Magnetization curves of an Ising model on the Cairo pentagonal lattice, with J₁, J₂ and J₃

The infinite Cairo pentagonal lattice has sites (0,0), (4,4) of type A and (1,−3), (−3,−1), (3,1), (−1,3) of type B, repeated with periods (8,0) and (0,8), with metric R² = x² + y². Each site has a spin σ = ±1, and H = Σ J σᵢσⱼ, counting each pair once, with couplings labelled by symmetry class.

class | R² | example | pairs per site
1 | 8 | (5,−1) to (3,1), B–B | 1/3
2 | 10 | (0,0) to (3,1), A–B | 4/3
3 | 20 | (3,1) to (−1,3), B–B | 4/3

Bound the least energy per site E₀ at each magnetization M from 0 to 1, for (J₁, J₂, J₃) = (10, 2, 1), (1, 1, 1), (6, −1, 1), (5, 5, 3) and (6, 5, 4).

With spatial averages M = ⟨σ⟩ and C = ⟨σᵢσⱼ⟩, the energy per site is E = (1/3)J₁C₁ + (4/3)J₂C₂ + (4/3)J₃C₃. An inequality that holds in every state of a small cluster can be averaged over all the cluster's symmetry images. That makes it a linear constraint on these moments in any configuration, periodic or not. Below, a, b, c, … are the values on a cluster's sites, in order, and brackets give the classes of their pairs. Coexisting domains of two structures attain the chord between their points (M, E). Kanamori's method proves a chord to be E₀ by writing E minus the chord as a sum of nonnegative terms. Overall M = (M_A + 2M_B)/3.

For (10, 2, 1), E = (10/3)C₁ + (8/3)C₂ + (4/3)C₃. A search of periodic cells suggests these structures, with moments (M_A, M_B, C₁, C₂, C₃):
I: σ = −1 only at (0,0), (−5,1), (3,1), (7,3), (−4,4), (1,5), with periods (8,8), (8,−8) (12-site cell); (0, 0, −1, −1/2, 0); M = 0, E = −14/3
II: σ = −1 only at (5,−1), (0,0), (−5,1), (7,3), (1,5), with periods (8,8), (8,−8) (12-site cell); (1/2, 0, −1, −1/2, 0); M = 1/6, E = −14/3
III: σ = −1 only where y ≡ 1 mod 4 (6-site cell); (1, 0, −1, 0, 0); M = 1/3, E = −10/3
IV: σ = −1 only where y ≡ 1 mod 6 (18-site cell); (1, 1/3, −1/3, 1/3, −1/3); M = 5/9, E = −2/3
V: σ = +1 everywhere; (1, 1, 1, 1, 1); M = 1, E = 22/3

On the right triangle a (0,0), b (3,1), c (−1,3) [types ABB; ab, ac in class 2; bc in 3], ⟨(a+b+c)²⟩ = 3 + 4C₂ + 2C₃ ≥ 1, as the sum is odd, so L₁ = 1 + 2C₂ + C₃ ≥ 0.
Chord I–II is exact, as E + 14/3 = (4/3)L₁ + (10/3)(1 + C₁) ≥ 0.
On (0,0), (3,1) [types AB; in class 2], L₂ = ⟨(1−a)(1−b)⟩ = 1 − M_A − M_B + C₂ ≥ 0.
On (5,−1), (3,1) [types BB; in class 1], L₃ = ⟨(1−a)(1−b)⟩ = 1 − 2M_B + C₁ ≥ 0.
On the triangle a (3,1), b (−1,3), c (1,5) [types BBB; bc in 1; ab, ac in 3], (a+b+c)² ≥ 1 gives L₄ = 1 + C₁ + 2C₃ ≥ 0.
Chord II–III is exact, as E − (8M − 6) = (8/3)L₂ + (4/3)L₃ + (2/3)L₄ + (4/3)(1 + C₁) ≥ 0.
Chord III–IV is exact, as E − (12M − 22/3) = (8/3)L₂ + (8/3)L₃ + (2/3)L₄ + (4/3)(1 − M_A) ≥ 0.
On (3,1), (−1,3) [types BB; in class 3], L₅ = ⟨(1−a)(1−b)⟩ = 1 − 2M_B + C₃ ≥ 0.
Chord IV–V is exact, as E − (18M − 32/3) = (8/3)L₂ + (10/3)L₃ + (4/3)L₅ + (10/3)(1 − M_A) ≥ 0.

So in a field, with energy E − hM, M = 1/6 for 0 < h < 8, M = 1/3 for 8 < h < 12, M = 5/9 for 12 < h < 18 and M = 1 for h > 18. A linear program at fixed M also bounds E₀, starting from the range that the one-site moments leave each term alone (Fréchet's inequalities). The table gives its bound at the M of I, II, III and IV as larger clusters are admitted, and the worst gap there, relative to the 263/54 by which II beats a random arrangement with the same M, which has E = 11/54.

M | 0 | 1/6 | 1/3 | 5/9 | gap
each term alone (Fréchet) | −22/3 | −6 | −14/3 | −2/3 | 55%
plus L on ≤ 3 sites | −14/3 | −14/3 | −10/3 | −2/3 | 0

For (1, 1, 1), E = (1/3)C₁ + (4/3)C₂ + (4/3)C₃. The candidates are:
VI: σ = +1 only where x + y ≡ 2 mod 4 (6-site cell); (−1, 0, 1, 0, −1); M = −1/3, E = −1
VII: σ = −1 only where x − y ≡ 2 mod 4 (6-site cell); (1, 0, 1, 0, −1); M = 1/3, E = −1
IV: M = 5/9, E = −1/9
V: M = 1, E = 3

Chord VI–VII is exact, as E + 1 = (2/3)L₁ + (1/3)L₄ ≥ 0.
Chord VII–IV is exact, as E − (4M − 7/3) = (4/3)L₂ + (1/3)L₄ + (2/3)L₅ ≥ 0.
Chord IV–V is exact, as E − (7M − 4) = (4/3)L₂ + (1/3)L₃ + (4/3)L₅ + (1 − M_A) ≥ 0.
So M = 1/3 for 0 < h < 4, M = 5/9 for 4 < h < 7 and M = 1 for h > 7. At M = 1/3 the linear program's bound, with Fréchet's inequalities always kept, drops from −1 to −5/3 without L₄. No other single L matters there.

For (6, −1, 1), E = 2C₁ − (4/3)C₂ + (4/3)C₃. The candidates are:
VIII: σ = +1 only at (−3,−1), (3,1), (7,3), (4,4), (1,5), with periods (8,8), (8,−8) (12-site cell); (−1/2, 0, −1, 1/2, 0); M = −1/6, E = −8/3
IX: σ = −1 only at (1,−3), (−3,−1), (0,0), (3,1), (−1,3), with periods (8,8), (8,−8) (12-site cell); (1/2, 0, −1, 1/2, 0); M = 1/6, E = −8/3
IV: M = 5/9, E = −14/9
V: M = 1, E = 2

On the sites of L₁, (b+c−a)² ≥ 1 gives L₆ = 1 − 2C₂ + C₃ ≥ 0.
Chord VIII–IX is exact, as E + 8/3 = (1/3)L₄ + (2/3)L₆ + (5/3)(1 + C₁) ≥ 0.
On the sites of L₂, L₇ = ⟨(1−a)(1+b)⟩ = 1 − M_A + M_B − C₂ ≥ 0.
Chord IX–IV is exact, as E − ((20/7)M − 22/7) = (10/7)L₃ + (4/7)L₄ + (4/21)L₆ + (20/21)L₇ ≥ 0.
Chord IV–V is exact, as E − (8M − 6) = 2L₃ + (2/3)L₅ + (2/3)L₆ + (8/3)(1 − M_A) ≥ 0.
So M = 1/6 for 0 < h < 20/7, M = 5/9 for 20/7 < h < 8 and M = 1 for h > 8. At M = 1/6 the linear program's bound drops from −8/3 to −10/3 without L₄ and −26/9 without L₆. No other single L matters there.

For (5, 5, 3), E = (5/3)C₁ + (20/3)C₂ + 4C₃. The candidates are:
I: M = 0, E = −5
II: M = 1/6, E = −5
X: σ = −1 only where x + y ≡ 0, 6, 10 mod 16 (12-site cell); (0, 1/2, 0, −1/2, 0); M = 1/3, E = −10/3
IV: M = 5/9, E = 1/3
V: M = 1, E = 37/3

Chord I–II is exact, as E + 5 = (10/3)L₁ + (1/3)L₄ + (4/3)(1 + C₁) ≥ 0.
On a (1,−3), b (5,−1), c (0,0), d (3,1), e (−1,3), f (4,4), g (1,5) [types BBABBAB], add these lines, whose means follow the arrows:
  −f − 2c → −3M_A
  −a − 2(d + e + g) → −7M_B
  2eg → 2C₁
  2(cd + ce) + ac + df + fg → 7C₂
  2(de + dg) + ab + ad → 6C₃
  cg − bf → 0, in a further class 4, with R² = 26
Over 2⁷ states the least sum is −7, so L₈ = 7 − 3M_A − 7M_B + 2C₁ + 7C₂ + 6C₃ ≥ 0.
Chord II–X is exact, as E − (10M − 20/3) = (1/2)L₁ + (19/12)L₂ + (1/2)L₃ + (7/12)L₈ ≥ 0.
On a (1,−3), b (−3,−1), c (0,0), d (−5,1), e (3,1), f (−1,3), g (1,5) [types BBABBBB], add:
  −2c → −2M_A
  −(a + b + d + g) − 2(e + f) → −8M_B
  bd + fg → 2C₁
  ac + bc + ce + cf → 4C₂
  2df + ae + bf + ef + eg → 6C₃
  dg − ad → 0, in a further class 7, with R² = 52
Over 2⁷ states the least sum is −6, so L₉ = 3 − M_A − 4M_B + C₁ + 2C₂ + 3C₃ ≥ 0.
Chord X–IV is exact, as E − ((33/2)M − 53/6) = (13/3)L₂ + (1/2)L₃ + (1/2)L₅ + (7/6)L₉ ≥ 0.
Chord IV–V is exact, as E − (27M − 44/3) = (20/3)L₂ + (5/3)L₃ + 4L₅ + (7/3)(1 − M_A) ≥ 0.
So M = 1/6 for 0 < h < 10, M = 1/3 for 10 < h < 33/2, M = 5/9 for 33/2 < h < 27 and M = 1 for h > 27. At M = 1/6 the linear program's bound drops from −5 to −16/3 without L₁. No other single L matters there.

For (6, 5, 4), E = 2C₁ + (20/3)C₂ + (16/3)C₃. The candidates are:
I: M = 0, E = −16/3
II: M = 1/6, E = −16/3
XI: σ = −1 only where 4x + 3y ≡ 0, 3, 9, 17, 19, 20, 21, 23, 31, 37 mod 40 (30-site cell); (3/5, 1/5, −3/5, −1/5, −1/5); M = 1/3, E = −18/5
IV: M = 5/9, E = −2/9
V: M = 1, E = 14

Chord I–II is exact, as E + 16/3 = (10/3)L₁ + L₄ + (1 + C₁) ≥ 0.
Chord II–XI is exact, as E − ((52/5)M − 106/15) = (16/15)L₂ + (2/15)L₃ + (4/15)L₄ + (4/5)L₈ ≥ 0.
Chord XI–IV is exact, as E − ((76/5)M − 26/3) = (52/15)L₂ + (2/15)L₃ + (4/15)L₄ + (8/5)L₉ ≥ 0.
Chord IV–V is exact, as E − (32M − 18) = (20/3)L₂ + 2L₃ + (16/3)L₅ + 4(1 − M_A) ≥ 0.
So M = 1/6 for 0 < h < 52/5, M = 1/3 for 52/5 < h < 76/5, M = 5/9 for 76/5 < h < 32 and M = 1 for h > 32.

The searches whose results were kept took 0.2 s, with candidate clusters and inequalities already listed.